Testing second-order perturbation theory for a Coulomb-plus-cubic potential in three dimensions

(a) A particle in three dimensions has H = −∇² + V with V = r³/4 − 8/r (ħ²/2m = 1). E₀ is its lowest energy with angular momentum ℓ = 1. Let C be the energy through second order in P = r³/4. First order is too high and the second-order term is negative, which suggests E₀ ≥ C. Prove or refute this.
(b) As in (a), with V = r³/4 − 12/r and ℓ = 2.

Bounds are rounded outwards (lower ones down, upper ones up), and in the proof C is rounded towards E₀. Gaps and percentages come from the rounded numbers as printed.

(a) Writing ψ = rYf(r), with Y a spherical harmonic, makes f a radial function in 5 dimensions, with ∇²f = f″ + 4f′/r and weight r⁴.

Without P the state is φ = e^(−2r), at energy −4. Averaging over the normalized φ², ⟨rⁿ⁺¹⟩/⟨rⁿ⟩ = (n + 5)/4, so ⟨r²⟩ = 15/8, ⟨r³⟩ = 105/32, ⟨r⁴⟩ = 105/16, ⟨r⁵⟩ = 945/64, ⟨r⁶⟩ = 4725/128 and ⟨r⁷⟩ = 51975/512. Then the first order is ⟨r³/4⟩ = 105/128. The correction gφ solves −∇²g + 4g′ = 105/128 − r³/4, and matching powers gives g = −r⁴/64 − 7r³/192 − 21r²/256. The second order is
  ⟨g(P − 105/128)⟩ = ⟨−r⁷/256 − 7r⁶/768 − 21r⁵/1024 + 105r⁴/8192 + 245r³/8192 + 2205r²/32768⟩ = −51975/131072 − 11025/32768 − 19845/65536 + 11025/131072 + 25725/262144 + 33075/262144 = −23835/32768
so C = −4 + 105/128 − 23835/32768 < −3.907.

For real W(r), integrating ‖f′ + Wf‖² by parts gives H = A†A + U, with A = d/dr + W and U = V + div W − W², where div W = W′ + 4W/r (it is enough to treat f that vanish near r = 0). As A†A ≥ 0, E₀ ≥ inf U, and a number lies under U if the difference can be written with no negative term. With W = a, U = r³/4 − a² + (4a − 8)/r, and inf U is largest near a = 2.14. For W = 9/4,
  div W = 9/r and W² = 81/16
  U = r³/4 − 81/16 + 1/r
  r(U + 23/6) = r⁴/4 − 59r/48 + 1 = r(r − 1)²(r/4 + 1/2) + (3/4)(r − 83/72)² + 23/6912 ≥ 0
so E₀ ≥ −23/6 > −3.834. That exceeds C, so the claim is true here.

Upper bound. The mean energy of any trial state is at least E₀. The state f = e^(−ar) has ⟨rⁿ⁺¹⟩/⟨rⁿ⟩ = (n + 5)/(2a), and kinetic energy a². So ⟨H⟩ = a² + 105/(16a³) − 4a, which has a minimum near a = 2.33, and a = 7/3 gives E₀ ≤ 49/9 + 405/784 − 28/3 = −23795/7056 < −3.372.

A more flexible state does better. Take f = (1 + 2r)φ with φ = e^(−3r), so that f′/φ = −6r − 1. Averaging over the normalized φ², ⟨rⁿ⁺¹⟩/⟨rⁿ⟩ = (n + 5)/6, so ⟨1/r⟩ = 3/2, ⟨r⟩ = 5/6, ⟨r²⟩ = 5/6, ⟨r³⟩ = 35/36, ⟨r⁴⟩ = 35/27 and ⟨r⁵⟩ = 35/18. Then
  norm = ⟨4r² + 4r + 1⟩ = 10/3 + 10/3 + 1 = 23/3
  kinetic = ⟨36r² + 12r + 1⟩ = 30 + 10 + 1 = 41
  potential = ⟨r⁵ + r⁴ + r³/4 − 32r − 32 − 8/r⟩ = 35/18 + 35/27 + 35/144 − 80/3 − 32 − 12 = −29023/432
and E₀ ≤ (41 − 29023/432)/(23/3) = −11311/3312 < −3.415.

So −3.834 ≤ E₀ ≤ −3.415, a gap of 8.0% of the kinetic energy (5.25). Numerically (uncertified) E₀ ≈ −3.4293. On the same scale the lower bound misses it by 7.7%, and the upper bounds −3.372 and −3.415 by 1.1% and 0.27%. C ≈ −3.9071 lies below the numerical E₀ by 9.1% of that scale.

(b) Writing ψ = r²Yf(r), with Y a spherical harmonic, makes f a radial function in 7 dimensions, with ∇²f = f″ + 6f′/r and weight r⁶.

Without P the state is φ = e^(−2r), at energy −4. Averaging over the normalized φ², ⟨rⁿ⁺¹⟩/⟨rⁿ⟩ = (n + 7)/4, so ⟨r²⟩ = 7/2, ⟨r³⟩ = 63/8, ⟨r⁴⟩ = 315/16, ⟨r⁵⟩ = 3465/64, ⟨r⁶⟩ = 10395/64 and ⟨r⁷⟩ = 135135/256. Then the first order is ⟨r³/4⟩ = 63/32. The correction gφ solves −∇²g + 4g′ = 63/32 − r³/4, and matching powers gives g = −r⁴/64 − 3r³/64 − 9r²/64. The second order is
  ⟨g(P − 63/32)⟩ = ⟨−r⁷/256 − 3r⁶/256 − 9r⁵/256 + 63r⁴/2048 + 189r³/2048 + 567r²/2048⟩ = −135135/65536 − 31185/16384 − 31185/16384 + 19845/32768 + 11907/16384 + 3969/4096 = −233793/65536
so C = −4 + 63/32 − 233793/65536 < −5.59.

For real W(r), integrating ‖f′ + Wf‖² by parts gives H = A†A + U, with A = d/dr + W and U = V + div W − W², where div W = W′ + 6W/r (it is enough to treat f that vanish near r = 0). With W = a, U = r³/4 − a² + (6a − 12)/r, and inf U is largest near a = 2.34. For W = 5/2,
  div W = 15/r and W² = 25/4
  U = r³/4 − 25/4 + 3/r
  r(U + 233/68) = r⁴/4 − 48r/17 + 3 = (1/4)(r² − 2)² + (r − 24/17)² + 2/289 ≥ 0
so E₀ ≥ −233/68 > −3.43. That exceeds C, so the claim is true here.

Upper bound. The state f = e^(−ar) has ⟨rⁿ⁺¹⟩/⟨rⁿ⟩ = (n + 7)/(2a), and kinetic energy a². So ⟨H⟩ = a² + 63/(4a³) − 4a, which has a minimum near a = 2.55, and a = 5/2 gives E₀ ≤ 25/4 + 126/125 − 10 = −1371/500 < −2.74.

So −3.43 ≤ E₀ ≤ −2.74, a gap of 11% of the kinetic energy (6.24). Numerically (uncertified) E₀ ≈ −2.853. On the same scale the lower bound misses it by 9.2%, and the upper by 1.8%. C ≈ −5.599 lies below the numerical E₀ by 44% of that scale.